One qubit and two modes with longitudinal and quadrature coupling

With Pauli matrices X, Y, Z and untruncated oscillators a and b, in units of a's quantum,
H = Z + a†a + 1.5b†b + Z(a + a†) + [0.6iYb† + h.c.].
Bound the ground energy E from below, by sums of squares and by constraints on the ground state's moments.

Bounds are rounded outwards (lower ones down, upper ones up). Gaps and percentages come from the printed numbers, unless stated otherwise.

H is real and commutes with Z(−1)^(b†b). A Ritz state with up to 12 quanta gives E ≤ −2.05343341, which is S ≈ 1.05 below the uncoupled level at −1.000. Dropping the squares A†A with A = Z + a and 1.5A†A with A = 0.4iY + b leaves −1.24 + Z, so E ≥ −2.2400, a gap of 0.18 S.

Any other squares A†A may be dropped too, if what remains acts on the qubit alone. Letting A combine a, a†, b, b† and qubit operators of the same symmetry gives −2.1111, closing 69% of that gap. Further terms in A, the best pair first, with the runners-up in brackets:
Xb and Xb†: −2.0634, 95% closed (in their place, the pair with Xa would reach about −2.0634 and that with iYb −2.0654).
Za and Za†: −2.05427, 99.6% closed (in their place, the pair with iYb would reach about −2.06088 and that with iYa −2.06182).
iYb and iYb†: −2.05369, 99.9% closed (in their place, the pair with Xa would reach about −2.05427 and that with iYa −2.05427).

Pruned and rounded, such a certificate is H = R + Σ Qᵢⱼvᵢ†vⱼ, with Q positive semidefinite and given by its lower triangle:
v = (1, Z, a, a†, Za, Za†, Xb, Xb†),
Q = [0.238; 0.398, 1.575; 0.03, 0.604, 0.473; 0.126, 0.395, 0.13, 0.105; −0.123, −0.545, −0.102, −0.13, 0.319; 0.124, 0.389, 0.13, 0.102, −0.13, 0.103; −0.071, −0.362, −0.062, −0.102, 0.062, −0.067, 1.458; 0.071, 0.238, 0.102, 0.062, −0.067, 0.062, 0, 0.042].
Expanding reproduces H's terms with oscillators, for example:
Za: −0.123 + 0.124 + 0.604 + 0.395 = 1
iYb: −0.362 − 0.238 = −0.6
a†a: 0.473 + 0.105 + 0.319 + 0.103 = 1
b†b: 1.458 + 0.042 = 1.5
a: 0.03 + 0.126 − 0.545 + 0.389 = 0
Xb: −0.071 + 0.071 = 0
a²: 0.13 − 0.13 = 0
Za²: 0.13 − 0.13 = 0
Za†a: −2·0.102 + 2·0.102 = 0
Xab: 0.102 − 0.102 = 0
What remains is R = −2.063, so E ≥ −2.063. This short version closes 95% of the first gap.

Allowing every A that is linear in the oscillators is the same as minimizing ⟨H⟩ over moments of degree 2 with all ⟨A†A⟩ ≥ 0, and gives −2.05369. An eigenstate also has ⟨[H, O]⟩ = 0, which that optimum violates. For example, with shares from unrounded bounds:
[H, iYb] = 0.6 + 2Xb − 1.5iYb + 2(Xab + Xa†b) has the mean −0.0031. Imposed alone, it closes under 1% of what is left.
[H, Xb] = 0.6Z − 1.5Xb + 2iYb + 2i(Yab + Ya†b) − 1.2(Zb² − Zb†b) has the mean 0.0024. Imposed alone, it closes under 1% of what is left.
A ground state has ⟨O†[H, O]⟩ ≥ 0 as well, since O cannot lower its energy. The cases that limit the fourth moments are
O = a²: ⟨2Za†²a + 2a†²a²⟩ ≤ 0.
O = ab: ⟨0.6iYa†b†a + Za†b†b + 2.5a†b†ab⟩ ≤ 0.
O = b²: ⟨1.2iYb†²b + 3b†²b²⟩ ≤ 0.

In the table O runs over the products whose commutator fits the degree, and ⟨Oᵢ†[H, Oⱼ]⟩ is a positive matrix.
constraints | moments | lower bound | gap/S | time
degree 2: squares | 17 | −2.05369 | 2.4e-4 | 10 ms
and [H, O] | 17 | −2.05367 | 2.3e-4 | 10 ms
and O†[H, O] | 17 | −2.05367 | 2.3e-4 | 20 ms
degree 4: squares alone | 75 | −2.05369 | 2.4e-4 | 40 ms
and O†[H, O] for O = a², ab, b² | 75 | −2.053448 | 1.4e-5 | 40 ms
and [H, O] | 75 | −2.0534423 | 8.5e-6 | 40 ms
and O†[H, O] | 75 | −2.05343342 | 9.5e-9 | 70 ms
Squares of degree 4 alone gain nothing, as their quartic terms cannot cancel. The solver's residuals are bounded with the ground state's ‖aᵏψ‖ ≤ 1 and ‖bᵏψ‖ ≤ 0.4ᵏ, which follow from taking those powers for O. Maximizing ⟨H⟩ under the last row's constraints gives E ≤ −2.0534309 with no trial state.

With ⟨H⟩ held below the Ritz bound, the sixth row encloses these moments of the equal mixture of ground states:
moment | first row's optimum (uncertified) | proved
⟨Z⟩ | −0.982 | [−0.9828, −0.9827]
⟨Za⟩ | −0.971 | [−0.9709, −0.9708]
⟨iYb⟩ | 0.093 | [0.0921, 0.0922]
⟨a²⟩ | 0.971 | [0.9708, 0.9709]
⟨a†a⟩ | 0.966 | [0.9666, 0.9668]
⟨b†b⟩ | 0.010 | [0.0099, 0.0101]